Quantum free energy of scalar vibrations on the bow-tie lattice with two types of bond at T = 1/8

The infinite bow-tie lattice has sites A and B in each cell (r₁,r₂). With a bare letter meaning cell 0, the bonds of type 1 are the translates of A–A(1,0), A–B and A–B(−1,0); those of type 2 are the translates of A–B(0,−1) and A–B(−1,−1). Each site has one displacement u, with mass 1 and a pinning energy (1/2)u². Bonds have energy ½κ(u − u′)², with κ = 2 on type 1 and 1 on type 2. With ħ and Boltzmann's constant 1, bound W, the excess of the quantum over the classical free energy per mode.

Bounds are rounded outwards (lower ones down, upper ones up), and the gaps between them come from the printed numbers. The factor by which the site weights grow is rounded up to a multiple of 1/2.

W is the mean of g = T ln(sinh y/y), y = 4√x, over the eigenvalues x = ω² of D, the matrix of force constants. As a sum of T ln(1 + x/ν²) over Matsubara frequencies ν, g(x) has derivatives of alternating sign. The absolute entries of D map the site weights (7, 4) to (129, 70), at most 37/2 times as much, so x ≤ 37/2, and pinning gives x ≥ 1.

Summing the squares in a row of Dᵏ gives the diagonal of D²ᵏ.
At A, D²: 11² + 4×2² + 2×1² = 139; D⁴: 139² + 2×39² + 2×32² + 2×16² + 6×4² + 6×2² = 25043; D⁶: 1845² + 2×645² + 2×430² + 2×224² + 2×112² + 2×100² + 2×96² + 2×45² + 4×42² + 2×12² + 8×8² + 2×6² + 4×4² + 2×2² = 4781797.
At B, D²: 7² + 2×2² + 2×1² = 59; D⁴: 59² + 2×32² + 2×16² + 2×5² + 4×4² + 6×2² = 6179; D⁶: 573² + 2×430² + 2×224² + 2×105² + 2×96² + 2×92² + 2×45² + 4×42² + 2×12² + 2×10² + 2×8² + 2×6² + 8×4² + 2×2² = 867821.

For k = 0, 1, …, the moments mₖ = ⟨xᵏ⟩ begin 1, 9, 99, 1209, 15611, 207999, 2824809, 38855833. The means of (37/2 − x)xᵏ begin 19/2, 135/2, 1245/2, 13511/2, 161609/2, 2046345/2. Those of (x − 1)xᵏ begin 8, 90, 1110, 14402, 192388, 2616810, and with both factors 58, 555, 6133, 74049.

A Gauss, Radau or Lobatto rule replaces the spectrum by a few weighted nodes with the same moments up to order K, fixing none, one or both ends of x's range as nodes. The others are the roots of a polynomial that is orthogonal under the weight which vanishes at those ends. The rule integrates a Hermite interpolant of g, whose remainder has one sign, so rules with a node at 1 give lower bounds and the others upper bounds.
K = 1: Lobatto gives (19/35) g(1) + (16/35) g(37/2) ≈ 0.130 + 0.781, so W ≥ 0.911.
   Gauss gives g(9), so W ≤ 1.103.
K = 2: Radau gives (9/41) g(1) + (32/41) g(45/4) ≈ 0.0527 + 0.9880, so W ≥ 1.040.
   Radau gives (361/433) g(135/19) + (72/433) g(37/2) ≈ 0.7923 + 0.2841, so W ≤ 1.077.
K = 3: Lobatto gives (543/3479) g(1) + 0.7579 g(555/58) + (156/1813) g(37/2) ≈ 0.037 + 0.868 + 0.147, so W ≥ 1.052.
   Gauss, from the roots of 3x² − 53x + 180, gives 0.4804 g((53 − √649)/6) + 0.5196 g((53 + √649)/6) ≈ 0.344 + 0.721, so W ≤ 1.065.
K = 4: Radau, from the roots of 195x² − 3829x + 16020, gives (432/6193) g(1) + 0.4920 g(6.045) + 0.43824 g(13.591) ≈ 0.0167 + 0.4216 + 0.6224, so W ≥ 1.0607.
   Radau, from the roots of 2715x² − 44317x + 136980, gives 0.41776 g(4.1419) + 0.554184 g(12.181) + 0.0280606 g(37/2) ≈ 0.2794 + 0.7365 + 0.0479, so W ≤ 1.0638.
K = 5: Lobatto, from the roots of 47689x² − 891027x + 3483506, gives 0.05704 g(1) + 0.4612 g(5.570) + 0.47121 g(13.114) + 0.01050 g(37/2) ≈ 0.0137 + 0.3749 + 0.6549 + 0.0179, so W ≥ 1.0614.
   Gauss, from the roots of 864x³ − 21351x² + 150161x − 282276, gives 0.23270 g(3.0138) + 0.38788 g(7.7999) + 0.37942 g(13.898) ≈ 0.1255 + 0.3910 + 0.5462, so W ≤ 1.0627.
K = 6: Radau, from the roots of 76301x³ − 2172169x² + 18889226x − 48476219, gives 0.0400850 g(1) + 0.353598 g(4.6329) + 0.281518 g(9.7045) + 0.324799 g(14.131) ≈ 0.00962 + 0.25475 + 0.32533 + 0.47229, so W ≥ 1.06199.
   Radau, from the roots of 5270774x³ − 122268701x² + 785762609x − 1319307736, gives 0.17989 g(2.6403) + 0.39876 g(6.9850) + 0.4171 g(13.57) + 0.004284 g(37/2) ≈ 0.08848 + 0.37485 + 0.59185 + 0.00732, so W ≤ 1.06250.

Gaps are relative to the last row's midpoint, W ≈ 1.06, and some odd K are skipped.
K | W ≥ | W ≤ | gap/W
6 | 1.06199 | 1.06250 | 0.048%
7 | 1.06210 | 1.06234 | 0.023%
8 | 1.062223 | 1.062308 | 0.0080%
10 | 1.062253 | 1.062272 | 0.0018%
12 | 1.0622608 | 1.0622644 | 0.00034%
14 | 1.06226201 | 1.06226283 | 7.7×10⁻⁵%
These rules and 20 exact moments took 0.09 s. The Wigner–Kirkwood series begins 3 − 88/5 + 206336/945 − 15985664/4725 ≈ −3179, with growing terms. Over a range of T, K = 8 gives:
T | W ≥ | W ≤
1/2 | 0.586781 | 0.586782
1/4 | 0.847585 | 0.847600
1/8 | 1.062223 | 1.062308
1/16 | 1.21279 | 1.21294
1/32 | 1.30973 | 1.30991

Doubling the mass of every A changes the moments to 1, 25/4, 365/8, 5719/16, 93105/32, …, and K = 14 then gives 0.84866900 ≤ W′ ≤ 0.84866946. The reduced isotopic partition-function ratio r per A has ln r = 2(W − W′)/T, so 3.417480 ≤ ln r ≤ 3.417502, where Bigeleisen and Mayer's first-order formula gives 14.7.